Ising frustrated two-leg ladder, with J₁, J₂, J₃, J₄, J₅, J₆ and h

Each cell of an infinite frustrated two-leg ladder has spins a and b, each ±1. A prime marks a spin of the previous cell, and a double prime one of the cell before that. The energy is the sum over cells of w = J₁ab + J₂(aa′ + bb′) + J₃(ab′ + ba′) + J₄aba′b′ + J₅(ab″ + ba″) + J₆(aba′ + abb′ + aa′b′ + ba′b′) − h(a + b). Bound the least energy per cell, E₀, over all sequences, for (J₁, J₂, J₃, J₄, J₅, J₆, h) = (−9, 6, 3, −6, 7, 7, 18), (5, 4, 4, 5, −3, 3, 14) and (2, 4, 3, −5, 2, 4, 9).

Write a cell (a, b) as U = ++, X = +−, Y = −+ or D = −−. A sequence is a walk v → v′ on 16 states, the last two cells, and w(x) is the cost of appending x. For any function u, u(v′) − u(v) telescopes, so E₀ ≥ min [w + u(v′) − u(v)] over all steps. Any cycle's mean cost is an upper bound, and the best u reaches the minimum mean cycle.

For (−9, 6, 3, −6, 7, 7, 18), no step is cheaper than appending U to DD, so E₀ ≥ −9 − 12 − 6 − 6 − 14 − 36 = −83. Let fₖ(v) = min [w + fₖ₋₁(v′)], with f₀ = 0, be the least cost of k steps from v.

v | w(U) | w(X) | w(Y) | w(D) | f₁ | f₂ | f₃ | f₄
UU | 9 | 1 | 1 | −11 | −11 | −66 | −97 | −116
UX | −39 | 9 | −3 | 33 | −39 | −56 | −91 | −122
UY | −39 | −3 | 9 | 33 | −39 | −56 | −91 | −122
UD | −55 | 29 | 29 | −3 | −55 | −86 | −105 | −140
XU | −5 | −13 | 15 | 3 | −13 | −52 | −83 | −104
XX | −53 | −5 | 11 | 47 | −53 | −66 | −105 | −136
XY | −53 | −17 | 23 | 47 | −53 | −70 | −105 | −136
XD | −69 | 15 | 43 | 11 | −69 | −88 | −107 | −154
YU | −5 | 15 | −13 | 3 | −13 | −52 | −83 | −104
YX | −53 | 23 | −17 | 47 | −53 | −70 | −105 | −136
YY | −53 | 11 | −5 | 47 | −53 | −66 | −105 | −136
YD | −69 | 43 | 15 | 11 | −69 | −88 | −107 | −154
DU | −19 | 1 | 1 | 17 | −19 | −38 | −85 | −116
DX | −67 | 9 | −3 | 61 | −67 | −80 | −119 | −150
DY | −67 | −3 | 9 | 61 | −67 | −80 | −119 | −150
DD | −83 | 29 | 29 | 25 | −83 | −102 | −121 | −168

Cutting the walk into free pieces of k steps gives E₀ ≥ min fₖ/k = −83, −51, −121/3, −42. Karp's algorithm finds the cycle (UUDD), which gives E₀ ≤ −29, leaving gaps of 67%, 27%, 14%, 16%. Gaps are relative to the full range of the energy per cell, from the minimum to the maximum mean cycle, 81. Take u = min [fₖ + 29k] over k = 0 to 4. Then no excess Δ = w + u(v′) − u(v) + 29 is negative:

v | u | Δ(U) | Δ(X) | Δ(Y) | Δ(D)
UU | −10 | 38 | 30 | 30 | 0
UX | −10 | 0 | 24 | 12 | 32
UY | −10 | 0 | 12 | 24 | 32
UD | −28 | 2 | 48 | 48 | 0
XU | 0 | 14 | 6 | 34 | 4
XX | −24 | 0 | 24 | 40 | 60
XY | −24 | 0 | 12 | 52 | 60
XD | −40 | 0 | 46 | 74 | 26
YU | 0 | 14 | 34 | 6 | 4
YX | −24 | 0 | 52 | 12 | 60
YY | −24 | 0 | 40 | 24 | 60
YD | −40 | 0 | 74 | 46 | 26
DU | 0 | 0 | 20 | 20 | 18
DX | −38 | 0 | 52 | 40 | 88
DY | −38 | 0 | 40 | 52 | 88
DD | −54 | 0 | 74 | 74 | 54

Δ vanishes along DD → DU → UU → UD → DD, which repeats (UUDD), so E₀ = J₁ + J₄ − 2J₅ = −29. No other cycle ties. A cheapest fault, …(UUDD) UUDUUDD (UUDD)…, pays 2 on UD → DU. Now vary J₆ alone. As E₀ is concave, certificates at the crossings and limits (not shown) prove the whole table.

a ground state | E₀ | range
(U) | 4J₆ − 19 | J₆ ≤ −7
(UUD) | (4J₆ − 113)/3 | −7 ≤ J₆ ≤ 13/2
(UUDD) | −29 | 13/2 ≤ J₆ ≤ 17/2
(UX) | −12 − 2J₆ | 17/2 ≤ J₆ ≤ 65/2
(D) | 53 − 4J₆ | J₆ ≥ 65/2

For (5, 4, 4, 5, −3, 3, 14), no step is cheaper than appending U to UX, so E₀ ≥ 5 − 5 − 6 − 6 − 28 = −40.

v | w(U) | w(X) | w(Y) | w(D) | f₁ | f₂ | f₃ | f₄
UU | 4 | −16 | −16 | 28 | −16 | −56 | −78 | −118
UX | −40 | 0 | 0 | 40 | −40 | −62 | −102 | −124
UY | −40 | 0 | 0 | 40 | −40 | −62 | −102 | −124
UD | −40 | −4 | −4 | 48 | −40 | −56 | −96 | −118
XU | 10 | −10 | −22 | 22 | −22 | −62 | −84 | −124
XX | −34 | 6 | −6 | 34 | −34 | −56 | −96 | −118
XY | −34 | 6 | −6 | 34 | −34 | −56 | −96 | −118
XD | −34 | 2 | −10 | 42 | −34 | −50 | −90 | −112
YU | 10 | −22 | −10 | 22 | −22 | −62 | −84 | −124
YX | −34 | −6 | 6 | 34 | −34 | −56 | −96 | −118
YY | −34 | −6 | 6 | 34 | −34 | −56 | −96 | −118
YD | −34 | −10 | 2 | 42 | −34 | −50 | −90 | −112
DU | 16 | −16 | −16 | 16 | −16 | −56 | −78 | −118
DX | −28 | 0 | 0 | 28 | −28 | −50 | −90 | −112
DY | −28 | 0 | 0 | 28 | −28 | −50 | −90 | −112
DD | −28 | −4 | −4 | 36 | −28 | −44 | −84 | −106

So E₀ ≥ min fₖ/k = −40, −31, −34, −31. Karp's algorithm finds the cycle (UXUY), which gives E₀ ≤ −31, leaving gaps of 13%, 0, 4.5%, 0. Gaps are relative to the full range, 67. Take u = min [fₖ + 31k] over k = 0 to 4. Then no excess Δ = w + u(v′) − u(v) + 31 is negative:

v | u | Δ(U) | Δ(X) | Δ(Y) | Δ(D)
UU | 0 | 35 | 6 | 6 | 50
UX | −9 | 0 | 37 | 37 | 77
UY | −9 | 0 | 37 | 37 | 77
UD | −9 | 0 | 36 | 36 | 88
XU | 0 | 41 | 12 | 0 | 44
XX | −3 | 0 | 37 | 25 | 65
XY | −3 | 0 | 37 | 25 | 65
XD | −3 | 0 | 36 | 24 | 76
YU | 0 | 41 | 0 | 12 | 44
YX | −3 | 0 | 25 | 37 | 65
YY | −3 | 0 | 25 | 37 | 65
YD | −3 | 0 | 24 | 36 | 76
DU | 0 | 47 | 6 | 6 | 38
DX | 0 | 3 | 28 | 28 | 56
DY | 0 | 3 | 28 | 28 | 56
DD | 0 | 3 | 27 | 27 | 67

Δ vanishes along UY → YU → UX → XU → UY, which repeats (UXUY), so E₀ = 2J₅ − J₄ − 2J₆ − h = −31. No other cycle ties. A cheapest fault, …(UXUY) UY (UXUY)…, pays 12 on YU → UY. Now vary h ≥ 0 alone.

a ground state | E₀ | range
(UXUY) | −17 − h | 0 ≤ h ≤ 49
(U) | 32 − 2h | h ≥ 49

For (2, 4, 3, −5, 2, 4, 9), no step is cheaper than appending U to DD, so E₀ ≥ 2 − 8 − 6 − 5 − 4 − 18 = −39.

v | w(U) | w(X) | w(Y) | w(D) | f₁ | f₂ | f₃ | f₄
UU | 13 | −5 | −5 | −3 | −5 | −34 | −39 | −60
UX | −15 | −5 | −9 | 29 | −15 | −28 | −45 | −58
UY | −15 | −9 | −5 | 29 | −15 | −28 | −45 | −58
UD | −31 | 11 | 11 | 9 | −31 | −36 | −57 | −64
XU | 9 | −9 | −1 | 1 | −9 | −30 | −37 | −56
XX | −19 | −9 | −5 | 33 | −19 | −28 | −49 | −58
XY | −19 | −13 | −1 | 33 | −19 | −32 | −49 | −62
XD | −35 | 7 | 15 | 13 | −35 | −40 | −61 | −68
YU | 9 | −1 | −9 | 1 | −9 | −30 | −37 | −56
YX | −19 | −1 | −13 | 33 | −19 | −32 | −49 | −62
YY | −19 | −5 | −9 | 33 | −19 | −28 | −49 | −58
YD | −35 | 15 | 7 | 13 | −35 | −40 | −61 | −68
DU | 5 | −5 | −5 | 5 | −5 | −26 | −33 | −52
DX | −23 | −5 | −9 | 37 | −23 | −32 | −53 | −60
DY | −23 | −9 | −5 | 37 | −23 | −32 | −53 | −60
DD | −39 | 11 | 11 | 17 | −39 | −44 | −65 | −72

So E₀ ≥ min fₖ/k = −39, −22, −65/3, −18. Karp's algorithm finds the cycle (UD), which gives E₀ ≤ −13, leaving gaps of 67%, 23%, 22%, 13%. Gaps are relative to the full range, 39. Take u = min [fₖ + 13k] over k = 0 to 4. Then no excess Δ = w + u(v′) − u(v) + 13 is negative:

v | u | Δ(U) | Δ(X) | Δ(Y) | Δ(D)
UU | −8 | 26 | 10 | 10 | 0
UX | −6 | 0 | 4 | 0 | 26
UY | −6 | 0 | 0 | 4 | 26
UD | −18 | 0 | 28 | 28 | 14
XU | −4 | 18 | 2 | 10 | 0
XX | −10 | 0 | 4 | 8 | 34
XY | −10 | 0 | 0 | 12 | 34
XD | −22 | 0 | 28 | 36 | 22
YU | −4 | 18 | 10 | 2 | 0
YX | −10 | 0 | 12 | 0 | 34
YY | −10 | 0 | 8 | 4 | 34
YD | −22 | 0 | 36 | 28 | 22
DU | 0 | 10 | 2 | 2 | 0
DX | −14 | 0 | 12 | 8 | 42
DY | −14 | 0 | 8 | 12 | 42
DD | −26 | 0 | 36 | 36 | 30

Δ vanishes along UD → DU → UD, which repeats (UD), so E₀ = J₁ − 2J₂ − 2J₃ + J₄ + 2J₅ = −13. The only other such cycle, (XY), shares no state with it, so there is no residual entropy. Now vary J₆ alone.

a ground state | E₀ | range
(U) | 4J₆ − 3 | J₆ ≤ −9/2
(UUD) | (4J₆ − 45)/3 | −9/2 ≤ J₆ ≤ 3/2
(UD) | −13 | 3/2 ≤ J₆ ≤ 9/2
(UX) | −4 − 2J₆ | 9/2 ≤ J₆ ≤ 37/2
(D) | 33 − 4J₆ | J₆ ≥ 37/2